Ising model on the square-octagon lattice, with J₁, J₂, J₃, J₄ and J₅

The infinite square-octagon lattice consists of the integer points (x, y) with exactly one coordinate divisible by 3, with metric R² = x² + y². Each site has a spin σ = ±1, and H = Σ J σᵢσⱼ, counting each pair once, with couplings labelled by symmetry class.

class | R² | example | pairs per site
1 | 1 | (1,0) to (2,0) | 1/2
2 | 2 | (1,0) to (0,1) | 1
3 | 4 | (−1,0) to (1,0) | 1/2
4 | 5 | (2,0) to (0,1) | 2
5 | 8 | (2,0) to (0,2) | 1

Bound the ground-state energy per site, E₀, for (J₁, J₂, J₃, J₄, J₅) = (10, 5, 8, 2, 10), (−10, −4, 4, 3, 2), (4, 2, 1, 1, −1), (3, −2, −2, 1, 2) and (3, −2, 1, −3, −2).

With spatial averages C = ⟨σᵢσⱼ⟩, the energy per site is E = (1/2)J₁C₁ + J₂C₂ + (1/2)J₃C₃ + 2J₄C₄ + J₅C₅. An inequality that holds in every state of a small cluster can be averaged over all the cluster's symmetry images. That makes it a linear constraint on these moments in any configuration, periodic or not. Below, a, b, c, … are the values on a cluster's sites, in order, and brackets give the classes of their pairs. Each step adds a constraint that the last optimum violates, and minimizes E again. The steps were picked from a wider search, with the final certificate known.

For (10, 5, 8, 2, 10), E = 5C₁ + 5C₂ + 4C₃ + 4C₄ + 10C₅. Term by term, E ≥ −28 at the moments (C₁, C₂, C₃, C₄, C₅) = (−1, −1, −1, −1, −1).
On the triangle a (1,0), b (2,0), c (0,2) [ab in class 1; ac in 4; bc in 5], ⟨(a+b+c)²⟩ = 3 + 2C₁ + 2C₄ + 2C₅ ≥ 1, as the sum is odd, so L₁ = 1 + C₁ + C₄ + C₅ ≥ 0. It was −2 at the last optimum; now linear programming gives E ≥ −20 at (−1, −1, −1, 1, −1).
On the right triangle a (−1,0), b (1,0), c (0,1) [ac, bc in 2; ab in 3], (a+b+c)² ≥ 1 gives L₂ = 1 + 2C₂ + C₃ ≥ 0. It was −2; now E ≥ −15 at (−1, 0, −1, 1, −1).
On (−1,0), (1,0), (0,2) [ab in 3; ac, bc in 4], (a+b−c)² ≥ 1 gives L₃ = 1 + C₃ − 2C₄ ≥ 0. It was −2; now E ≥ −14 at (0, 0, −1, 0, −1).
The certificate is E + 14 = 5L₁ + (5/2)L₂ + (1/2)L₃ + (1 + C₃) + 5(1 + C₅), in which no term is negative. From above, a search of periodic cells suggests σ = −1 only where 3x + y ≡ 0, 1, 2, 3, 5, 10 mod 12 (16-site cell). Per cell 4 of 8, 8 of 16, 8 of 8, 16 of 32 and 16 of 16 pairs are antiparallel, which matches the optimum, so E₀ = −14.
Relative to the ordering energy (a uniformly random configuration’s energy minus this one’s), 14, the gap went 100%, 43%, 7.1%, 0, and dropping one constraint reopens it to 64% (L₁), 36% (L₂) or 7.1% (L₃). For general couplings the multipliers are J₁/2 on L₁, J₂/2 on L₂, (J₁ − 4J₄)/4 on L₃, (2J₃ + 4J₄ − J₁ − 2J₂)/4 on (1 + C₃) and (2J₅ − J₁)/2 on (1 + C₅). Varying J₅ alone, the proof holds for J₅ ≥ 5. Below 5 the structure is beaten by σ = −1 only where x − y ≡ 1 mod 3 (4-site cell), with moments (−1, 0, −1, 0, 0).

For (−10, −4, 4, 3, 2), E = −5C₁ − 4C₂ + 2C₃ + 6C₄ + 2C₅. With L₁ to L₃, E ≥ −19 at (1, 1, −1, −1, −1).
On (1,0), (2,0), (0,1) [ab in 1; ac in 2; bc in 4], (b+c−a)² ≥ 1 gives L₄ = 1 − C₁ − C₂ + C₄ ≥ 0. It was −2; now E ≥ −19/2 at (1/2, 0, −1, −1/2, −1).
On the sites of L₃, (a+b+c)² ≥ 1 gives L₅ = 1 + C₃ + 2C₄ ≥ 0. It was −1; now E ≥ −9 at (1, 0, −1, 0, −1).
On the sites of L₁, (b+c−a)² ≥ 1 gives L₆ = 1 − C₁ − C₄ + C₅ ≥ 0. It was −1; now E ≥ −8 at (0, 1, −1, 0, −1).
On the sites of L₂, (a+b−c)² ≥ 1 gives L₇ = 1 − 2C₂ + C₃ ≥ 0. It was −2; now E ≥ −23/3 at (1/3, 1/3, −1/3, −1/3, −1).
On a (0,−1), b (−1,0), c (1,0), d (2,0), e (0,1), f (0,2) [cd, ef in 1; ab, ac, be, ce in 2; ae, bc in 3; ad, bf, cf, de in 4; df in 5; af, bd in a further class 6, with R² = 9], ⟨(2b+c+d+2f−a−e)²⟩ = 12 − 2C₁ − 12C₂ + 6C₃ + 8C₄ + 4C₅, so L₈ = 6 − C₁ − 6C₂ + 3C₃ + 4C₄ + 2C₅ ≥ 0. It was −2/3; now E ≥ −99/13 at (5/13, 3/13, −3/13, −5/13, −1).
On (−2,0), (1,0), (0,2) [bc in 4; ac in 5; ab in 6], (a+b+c)² ≥ 1 gives 1 + C₄ + C₅ + C₆ ≥ 0. On a (0,−1), b (−1,0), c (1,0), d (2,0), e (0,1) [cd in 1; ab, ac, be, ce in 2; ae, bc in 3; ad, de in 4; bd in 6], ⟨(a−b−c+d+e)²⟩ = 5 − 2C₁ − 8C₂ + 4C₃ + 4C₄ − 2C₆ ≥ 1, so 2 − C₁ − 4C₂ + 2C₃ + 2C₄ − C₆ ≥ 0. Adding these two cancels C₆ and leaves L₉ = 3 − C₁ − 4C₂ + 2C₃ + 3C₄ + C₅ ≥ 0. It was −12/13; now E ≥ −15/2 at (1/2, 0, 0, −1/2, −1).
The certificate is E + 15/2 = (7/2)L₄ + (7/4)L₅ + (11/8)L₆ + (1/8)L₉ + (1/2)(1 + C₅). Take σ = −1 only where y ≡ 0, 1 mod 4 (16-site cell). Per cell 2 of 8, 8 of 16, 4 of 8, 24 of 32 and 16 of 16 pairs are antiparallel, which matches the optimum, so E₀ = −15/2.
Relative to the ordering energy, 15/2, the gap went 153%, 27%, 20%, 6.7%, 2.2%, 1.5%, 0, and dropping one constraint reopens it to 47% (L₄), 16% (L₅), 15% (L₆) or 1.5% (L₉). The simpler choice of σ = −1 only where x ≡ 1, 2 mod 3 (4-site cell) has moments (1, −1, 1, −1, −1), so the certificate's nonzero term is L₉ = 4, and it lies (1/8)·4 = 1/2 above the lower bound.

For (4, 2, 1, 1, −1), E = 2C₁ + 2C₂ + (1/2)C₃ + 2C₄ − C₅. With L₁ to L₉, E ≥ −13/2 at (−1, −1, 1, −1, 1).
On the sites of L₄, (a+b+c)² ≥ 1 gives L₁₀ = 1 + C₁ + C₂ + C₄ ≥ 0. It was −2; now E ≥ −7/2 at (−1, 0, −1, 0, 1).
On the sites of L₁, (a+b−c)² ≥ 1 gives L₁₁ = 1 + C₁ − C₄ − C₅ ≥ 0. It was −1; now E ≥ −19/6 at (−1/3, −1/3, −1/3, −1/3, 1).
On the sites of L₈, ⟨(a+2b+c−d+e+2f)²⟩ = 12 + 2C₁ + 12C₂ + 6C₃ + 8C₄ − 4C₅, so L₁₂ = 6 + C₁ + 6C₂ + 3C₃ + 4C₄ − 2C₅ ≥ 0. It was −2/3; now E ≥ −81/26 at (−5/13, −3/13, −3/13, −5/13, 1).
On (−2,0), (1,0), (0,2) [bc in 4; ac in 5; ab in 6], (b+c−a)² ≥ 1 gives 1 + C₄ − C₅ − C₆ ≥ 0. On a (0,−1), b (−1,0), c (1,0), d (2,0), e (0,1) [cd in 1; ab, ac, be, ce in 2; ae, bc in 3; ad, de in 4; bd in 6], ⟨(a+b+c+d+e)²⟩ = 5 + 2C₁ + 8C₂ + 4C₃ + 4C₄ + 2C₆ ≥ 1, so 2 + C₁ + 4C₂ + 2C₃ + 2C₄ + C₆ ≥ 0. Adding these two cancels C₆ and leaves L₁₃ = 3 + C₁ + 4C₂ + 2C₃ + 3C₄ − C₅ ≥ 0. It was −12/13; now E ≥ −3 at (−1/2, 0, 0, −1/2, 1).
The certificate is E + 3 = (1/4)L₅ + (3/2)L₁₀ + (3/8)L₁₁ + (1/8)L₁₃ + (1/2)(1 − C₅). Take σ = −1 only where 2x + 3y ≡ 0, 1, 2, 3, 5, 10 mod 12 (16-site cell). Per cell 6 of 8, 8 of 16, 4 of 8, 24 of 32 and 0 of 16 pairs are antiparallel, which matches the optimum, so E₀ = −3.
Relative to the ordering energy, 3, the gap went 117%, 17%, 5.6%, 3.8%, 0, and dropping one constraint reopens it to 5.6% (L₅), 50% (L₁₀), 10% (L₁₁) or 3.8% (L₁₃). As C₄ = −1/2 + (1/4)L₅ + (1/2)L₁₀ − (3/8)L₁₁ − (1/8)L₁₃ + (1/2)(1 − C₅), any configuration within ε of E₀ has −1/2 − ε ≤ C₄ ≤ −1/2 + ε.

For (3, −2, −2, 1, 2), E = (3/2)C₁ − 2C₂ − C₃ + 2C₄ + 2C₅. With L₁ to L₁₃, E ≥ −5 at (0, 1, 1, 0, −1).
The certificate is E + 5 = (7/4)L₁ + (1/4)L₄ + (7/4)(1 − C₂) + (1 − C₃) + (1/4)(1 + C₅). Take σ = −1 only where y ≡ 0, 1, 5 mod 6 (8-site cell). Per cell 2 of 4, 0 of 8, 0 of 4, 8 of 16 and 8 of 8 pairs are antiparallel, which matches the optimum, so E₀ = −5.
Relative to the ordering energy, 5, dropping one constraint reopens the gap to 47% (L₁). Dropping just L₄ costs nothing. For general couplings the multipliers are (J₁ + 4J₄)/4 on L₁, (4J₄ − J₁)/4 on L₄, (J₁ − 4J₂ − 4J₄)/4 on (1 − C₂), −J₃/2 on (1 − C₃) and (4J₅ − J₁ − 4J₄)/4 on (1 + C₅). Varying J₄ alone, the proof holds for 3/4 ≤ J₄ ≤ 5/4. Above 5/4 the structure is beaten by σ = −1 only where x + y ≡ 0 mod 2 (8-site cell), with moments (−1, 1, 1, −1, 1).

For (3, −2, 1, −3, −2), E = (3/2)C₁ − 2C₂ + (1/2)C₃ − 6C₄ − 2C₅. With L₁ to L₁₃, E ≥ −8 at (1, 1, 1, 1, 1).
The certificate is E + 8 = (1/2)L₃ + (3/2)L₁₁ + 2(1 − C₂) + (7/2)(1 − C₄) + (1/2)(1 − C₅). Take σ = +1 everywhere. Per cell 0 of 2, 0 of 4, 0 of 2, 0 of 8 and 0 of 4 pairs are antiparallel, which matches the optimum, so E₀ = −8.
Relative to the ordering energy, 8, dropping one constraint reopens the gap to 38% (L₁₁). Dropping just L₃ costs nothing. As C₁ = 1 + L₁₁ − (1 − C₄) − (1 − C₅), and C₁ ≤ 1 always, any configuration within ε of E₀ has 1 − 2ε ≤ C₁ ≤ 1.

The searches whose results were kept took 0.4 s.